Quenched free energy of a disordered frustrated Ising chain

Ising spins ± sit on an infinite chain. A step adds a spin, with weight x if it equals the last one, times y if it differs from the one before that. Steps are independently of type A with y = 6 or B with y = 1, equally likely, and x = 4 throughout. Bound γ = lim ⟨ln Z⟩/N = −βf per step.

Bounds are rounded outwards (lower ones down, upper ones up), as are the least and greatest ratios below. Gaps come from the printed numbers.

The state is the last two spins, equal or not. From the old state (row) to the new (column), the transfer matrices are A = [4 6; 24 1] and B = [4 1; 4 1].

By Jensen, averaging Z itself bounds γ from above: (1/2)A + (1/2)B = [8 7; 28 2]/2 has the characteristic polynomial λ² − 5λ − 45 and top eigenvalue (5 + √205)/2 ≈ 9.6589, so γ ≤ 2.2679. Multiplying each type's matrix by some c > 0 only adds ⟨ln c⟩ to γ, but can improve this annealed bound (Morita). Annealing shifts the types' frequencies to 0.753 and 0.247, and c = (1, 3) counters that. It gives [16 9; 36 4]/2, with eigenvalue 5 + 3√10 ≈ 14.4868, and subtracting (1/2) ln 3 leaves γ ≤ 2.1240. Such weights on runs of 2, 3 and 4 steps give 2.12354, 2.123452 and 2.1234342. From below, ln Z is convex in the entries' logarithms, so each entry may be replaced by its geometric mean: [4 2.4495; 9.7980 1] has eigenvalue 7.6235, and γ ≥ 2.0312.

End the product of matrices with the column e = (2, 3), which doesn't change γ. A step M after the k steps W multiplies Z by a weighted mean of the ratios of WMe's components to We's, whatever came earlier. So the mean logarithms of the least and greatest ratio bound γ.
k = 0: Ae = (26, 51): 13 to 17; Be = (11, 11): 11/3 to 11/2. So (1/2) ln 13 + (1/2) ln(11/3) ≤ γ ≤ (1/2) ln 17 + (1/2) ln(11/2), or 1.932 ≤ γ ≤ 2.269.
k = 1: AAe = (410, 675): 225/17 to 205/13; ABe = (110, 275): 55/13 to 275/51; BAe = (155, 155): 155/11; BBe = (55, 55): 5. So (1/4) ln(225/17) + (1/4) ln(55/13) + (1/4) ln(155/11) + (1/4) ln 5 ≤ γ ≤ (1/4) ln(205/13) + (1/4) ln(275/51) + (1/4) ln(155/11) + (1/4) ln 5, or 2.070 ≤ γ ≤ 2.175.
k = 2: AAAe = (5690, 10515): 569/41 to 701/45; AABe = (2090, 2915): 583/135 to 209/41; ABAe = (1550, 3875): 155/11; ABBe = (550, 1375): 5; BAAe = (2315, 2315): 463/31; BABe = (715, 715): 143/31; BBAe = (775, 775): 155/11; BBBe = (275, 275): 5. So 2.104 ≤ γ ≤ 2.140.
k = 3: AAAAe = (85850, 147075): 13.987 to 15.088; AAABe = (25850, 53075): 4.543 to 5.048; AABAe = (29450, 41075): 155/11; AABBe = (10450, 14575): 5; ABAAe = (23150, 57875): 463/31; ABABe = (7150, 17875): 143/31; ABBAe = (7750, 19375): 155/11; ABBBe = (2750, 6875): 5; BAAAe = (33275, 33275): 14.373 to 14.374; BAABe = (11275, 11275): 4.870 to 4.871; BABAe = (10075, 10075): 155/11; BABBe = (3575, 3575): 5; BBAAe = (11575, 11575): 463/31; BBABe = (3575, 3575): 143/31; BBBAe = (3875, 3875): 155/11; BBBBe = (1375, 1375): 5. The unrounded ratios give 2.117 ≤ γ ≤ 2.130.

Gaps are relative to the plain annealed bound's excess over the last row's midpoint, 0.144.
k | sequences | γ ≥ | γ ≤ | gap | time
3 | 16 | 2.117 | 2.130 | 9.0% | <0.01 s
4 | 32 | 2.1214 | 2.1253 | 2.7% | <0.01 s
5 | 64 | 2.1228 | 2.1241 | 0.90% | <0.01 s
6 | 128 | 2.12321 | 2.12363 | 0.29% | <0.01 s
7 | 256 | 2.12336 | 2.12350 | 0.097% | <0.01 s
8 | 512 | 2.123406 | 2.123451 | 0.031% | <0.01 s
10 | 2,048 | 2.1234268 | 2.1234316 | 0.0033% | 0.01 s
12 | 8,192 | 2.12342902 | 2.12342954 | 0.00036% | 0.05 s

The periodic chain AB = [40 10; 100 25] grows at 2.0872 per step, below γ. Long pure stretches, with eigenvalues (5 + 3√65)/2 and 5, give 2.1450, above γ.